Width of the third band of the optical superlattice 6 cos 4x + 3 cos 6x

An atom on the infinite line has H = −d²/dx² + V with V = 6 cos 4x + 3 cos 6x, of period π, in recoil units. Bound the width of band 3, counting the lowest as 1.

Bounds are rounded outwards (lower ones down, upper ones up). Percentages, and bounds on the width for this V, come from the printed numbers.

V is even, so by Floquet theory gap n lies between the levels aₙ and bₙ that grow out of cos nx and sin nx. Band 3 runs from max(a₂, b₂) to min(a₃, b₃), and bounding all four as below shows that these are a₂ and b₃. Subdividing the period proves V ≥ v = −7.32, against −9 from the amplitudes alone.

a₂ is the second level among 1, cos 2x, cos 4x, …, where
V × 1 = 6 cos 4x + 3 cos 6x
V cos 2x = 3 cos 2x + 1.5 cos 4x + 3 cos 6x + 1.5 cos 8x
V cos 4x = 3 + 1.5 cos 2x + 3 cos 8x + 1.5 cos 10x
V cos 6x = 1.5 + 3 cos 2x + 3 cos 10x + 1.5 cos 12x
Twice the mean of f(H − E)g, for f and g up to cos 6x, is the matrix

  [−2E, 0, 6, 3]
  [0, 7 − E, 1.5, 3]
  [6, 1.5, 16 − E, 0]
  [3, 3, 0, 36 − E]

At E = 6.549 its pivots in Gaussian elimination (exact in sign) are −13.1, 0.451, 7.21 and −0.0832. As two are negative, min–max gives a₂ < 6.549. On the omitted waves H − E ≥ q² + v − E, where q ≥ 8 is the wave number. So the Schur complement is at least the matrix minus Σ uuᵀ/(q² + v − E), with u each wave's column of couplings. For the lower bound take E = 6.519:

omitted | u | denominator
cos 8x | (0, 1.5, 3, 0) | 64 − 7.32 − 6.519 = 50.161
cos 10x | (0, 0, 1.5, 3) | 100 − 7.32 − 6.519 = 86.161
cos 12x | (0, 0, 0, 1.5) | 144 − 7.32 − 6.519 = 130.161

The entries that change are
(2, 2): 0.481 − 2.25/50.161 ≈ 0.436144
(2, 3): 1.5 − 4.5/50.161 ≈ 1.410289
(3, 3): 9.481 − 9/50.161 − 2.25/86.161 ≈ 9.275464
(3, 4): 0 − 4.5/86.161 ≈ −0.052228
(4, 4): 29.481 − 9/86.161 − 2.25/130.161 ≈ 29.359258

The pivots become −13.0, 0.436, 7.48 and 0.0387. As only one is negative, a₂ ≥ 6.519.

b₃ is the second level among sin x, sin 3x, sin 5x, …, where
V sin x = −3 sin 3x + 1.5 sin 5x + 1.5 sin 7x
V sin 3x = −3 sin x − 1.5 sin 3x + 3 sin 7x + 1.5 sin 9x
V sin 5x = 1.5 sin x + 3 sin 9x + 1.5 sin 11x
V sin 7x = 1.5 sin x + 3 sin 3x + 3 sin 11x + 1.5 sin 13x
Up to sin 7x the matrix is

  [1 − E, −3, 1.5, 1.5]
  [−3, 7.5 − E, 0, 3]
  [1.5, 0, 25 − E, 0]
  [1.5, 3, 0, 49 − E]

At E = 8.531 its pivots are −7.53, 0.164, 14.6 and −0.0252. As two are negative, b₃ < 8.531. For the lower bound take E = 8.496:

omitted | u | denominator
sin 9x | (0, 1.5, 3, 0) | 81 − 7.32 − 8.496 = 65.184
sin 11x | (0, 0, 1.5, 3) | 121 − 7.32 − 8.496 = 105.184
sin 13x | (0, 0, 0, 1.5) | 169 − 7.32 − 8.496 = 153.184

The entries that change are
(2, 2): −0.996 − 2.25/65.184 ≈ −1.030518
(2, 3): 0 − 4.5/65.184 ≈ −0.069035
(3, 3): 16.504 − 9/65.184 − 2.25/105.184 ≈ 16.344538
(3, 4): 0 − 4.5/105.184 ≈ −0.042782
(4, 4): 40.504 − 9/105.184 − 2.25/153.184 ≈ 40.403747

The pivots become −7.50, 0.170, 14.0 and 0.141. As only one is negative, b₃ ≥ 8.496.

So 1.947 ≤ b₃ − a₂ ≤ 2.012. With other numbers of waves in each sector:

waves | a₂ | b₃ | uncertainty/width | time
2 | [6.23, 7.01] | [8.45, 8.68] | 51% | 3 ms
3 | [6.43, 6.81] | [8.46, 8.66] | 29% | 4 ms
4 | [6.519, 6.549] | [8.496, 8.531] | 3.3% | 3 ms
5 | [6.5225, 6.5252] | [8.49981, 8.50007] | 0.15% | 2 ms
6 | [6.52277, 6.52309] | [8.49982, 8.49997] | 0.024% | 2 ms
7 | [6.5227926, 6.5227948] | [8.4998316, 8.4998356] | 0.00031% | 2 ms

The width therefore lies in [1.9770368, 1.9770430], about 40% of the free value 9 − 4.

A band's Wannier function is centred on x = 0 if its two edges have the same parity, and on π/2 otherwise (Kohn, Zak). Certified with up to 24 waves, and rounded outwards:

band | bottom | top | centre
1 | a₀ ≥ −1.22 | a₁ ≤ −0.62 | 0
2 | b₁ ≥ −0.38 | b₂ ≤ 0.55 | 0
3 | a₂ ≥ 6.52 | b₃ ≤ 8.50 | π/2
4 | a₃ ≥ 10.96 | b₄ ≤ 15.95 | π/2
5 | a₄ ≥ 16.99 | b₅ ≤ 24.92 | π/2

Changing one amplitude:

amplitude of cos 6x | width of band 3
−3 | [1.97, 1.98]
0 | [3.04, 3.05]
1.5 | [2.46, 2.47]
3 | [1.97, 1.98]
6 | [1.22, 1.23]
9 | [0.727, 0.728]